The best order of 6 unequal ions in a linear harmonic trap

6 classical particles move on the x axis: 2 of kind A (charge q = 2, trap energy 2x²), 3 of kind B (charge q = 3, trap energy 1.5x²) and 1 of kind C (charge q = 4, trap energy 1.5x²). A pair at distance r adds qq′/r. Find the order in the ground state, and enclose its energy E₀.

Bounds, including the cost of other orders, are rounded outwards (lower ones down, upper ones up), and the closest rival's energy down and its slack up. Percentages come from the printed bounds.

Clusters first. Write each trap energy as kx²/2. The k total 20, so Lagrange's identity bounds the trap energy below by Σ_pairs kk′r²/40, and each pair can be minimized alone.
pair | number | energy | best r | minimum
AA | 1 | (2/5)r² + 4/r | 1.71 | 3.5088
AB | 6 | (3/10)r² + 6/r | 2.154 | 4.1774
AC | 2 | (3/10)r² + 8/r | 2.371 | 5.0606
BB | 3 | (9/40)r² + 9/r | 2.714 | 4.9734
BC | 3 | (9/40)r² + 12/r | 2.988 | 6.0249
So E₀ ≥ 71.68. The sum of a triple's three such pair energies has the minimum (certified as below) AAB 12.844 (×3), AAC 14.614 (×1), BAB 14.021 (×6), BAC 15.910 (×6), BBB 16.647 (×1), BBC 18.757 (×3). Each pair lies in 4 triples, and dividing the total by 4 gives E₀ ≥ 76.41. The 15 clusters of 4, divided by 6, give 81.51. The 6 clusters of 5, divided by 4, give 85.98.

In a fixed order each pair energy is convex in x′ − x, so it lies above its tangent at trial positions, a constant force qq′/r². The particles then decouple. With G the net force on one from the others, minimizing kx²/2 − Gx gives E ≥ E_trial − Σ (kx − G)²/(2k) for that whole order. Take BBAABC at −2.7, −1.4, −0.4, 0.4, 1.4, 2.9. For each later particle, a row gives the distance, the pair energy and the force on that particle.
B₁ | 1.3, 6.9231, 5.325 | 2.3, 2.6087, 1.134 | 3.1, 1.9355, 0.624 | 4.1, 2.1951, 0.535 | 5.6, 2.1429, 0.383
B₂ | 1, 6, 6 | 1.8, 3.3333, 1.852 | 2.8, 3.2143, 1.148 | 4.3, 2.7907, 0.649
A₃ | 0.8, 5, 6.25 | 1.8, 3.3333, 1.852 | 3.3, 2.4242, 0.735
A₄ | 1, 6, 6 | 2.5, 3.2, 1.28
B₅ | 1.5, 8, 5.333
particle | G | kx | slack
B₁ | −8.001 | −8.1 | 0.0016
B₂ | −4.324 | −4.2 | 0.0026
A₃ | −1.703 | −1.6 | 0.0013
A₄ | 1.446 | 1.6 | 0.0030
B₅ | 4.202 | 4.2 | 6.7×10⁻⁷
C₆ | 8.38 | 8.7 | 0.017
The rows' pair energies sum to 15.8053 + 15.3383 + 10.7575 + 9.2 + 8, and the trap adds 30.0700. The minimum for BBAABC is therefore in [89.145, 89.172].

trial for BBAABC | lower | upper | gap/E₀
equal spacing 1.1 from −2.75, matched to the equilibrium | 70 | 92 | 25%
equilibrium rounded to 0.1 | 89.145 | 89.172 | 0.030%
equilibrium rounded to 0.01 | 89.1542 | 89.1589 | 0.0053%
equilibrium rounded to 0.001 | 89.158288 | 89.158371 | 9.3×10⁻⁵%
Measured from the final upper bound, the cluster bounds leave 20%, 14%, 8.6% and 3.6%.

The closest rival, BBBAAC, taken at −2.84, −1.58, −0.48, 0.43, 1.25, 2.66, has the unbalanced forces −0.081, 0.069, 0.027, 0.014, 0.037, −0.066, so it can't go below its energy less its slack, 90.876 − 0.003 = 90.873. Certifying all 30 orders (up to reflection) at their equilibria, in interval arithmetic, took 0.03 s. The table has the lowest 14 and the highest two.
rank | order | spacings | E, at least
1 | BBAABC | 1.29, 1.00, 0.80, 1.00, 1.48 | 89.158363
2 | BBBAAC | 1.27, 1.10, 0.91, 0.82, 1.40 | 90.87
3 | BBABAC | 1.28, 0.99, 0.91, 0.92, 1.40 | 90.89
4 | BABABC | 1.20, 0.91, 0.91, 1.00, 1.47 | 91.04
5 | BAABBC | 1.21, 0.81, 0.90, 1.10, 1.46 | 91.17
6 | BBAACB | 1.29, 1.00, 0.80, 1.12, 1.38 | 91.24
7 | BABBAC | 1.20, 0.90, 1.03, 0.91, 1.39 | 92.92
8 | BABACB | 1.20, 0.91, 0.91, 1.12, 1.37 | 93.18
9 | BAABCB | 1.21, 0.81, 0.90, 1.23, 1.36 | 93.38
10 | BACABB | 1.20, 1.00, 1.01, 1.00, 1.27 | 94.09
11 | BAACBB | 1.21, 0.81, 1.00, 1.20, 1.26 | 94.21
12 | ABABBC | 0.94, 0.95, 0.90, 1.10, 1.45 | 95.49
13 | ABBABC | 0.93, 1.05, 0.91, 0.99, 1.47 | 95.51
14 | BABCAB | 1.19, 0.89, 1.14, 0.99, 1.20 | 96.27
29 | ABBBCA | 0.91, 1.03, 1.02, 1.17, 1.00 | 104.80
30 | ABBCBA | 0.91, 1.03, 1.13, 1.13, 0.91 | 105.78
The first equilibrium's energy is at most 89.158364. So 89.158363 ≤ E₀ ≤ 89.158364, and the ground state is BBAABC. Any inequivalent order costs at least 1.7 more, about 1.9% of E₀.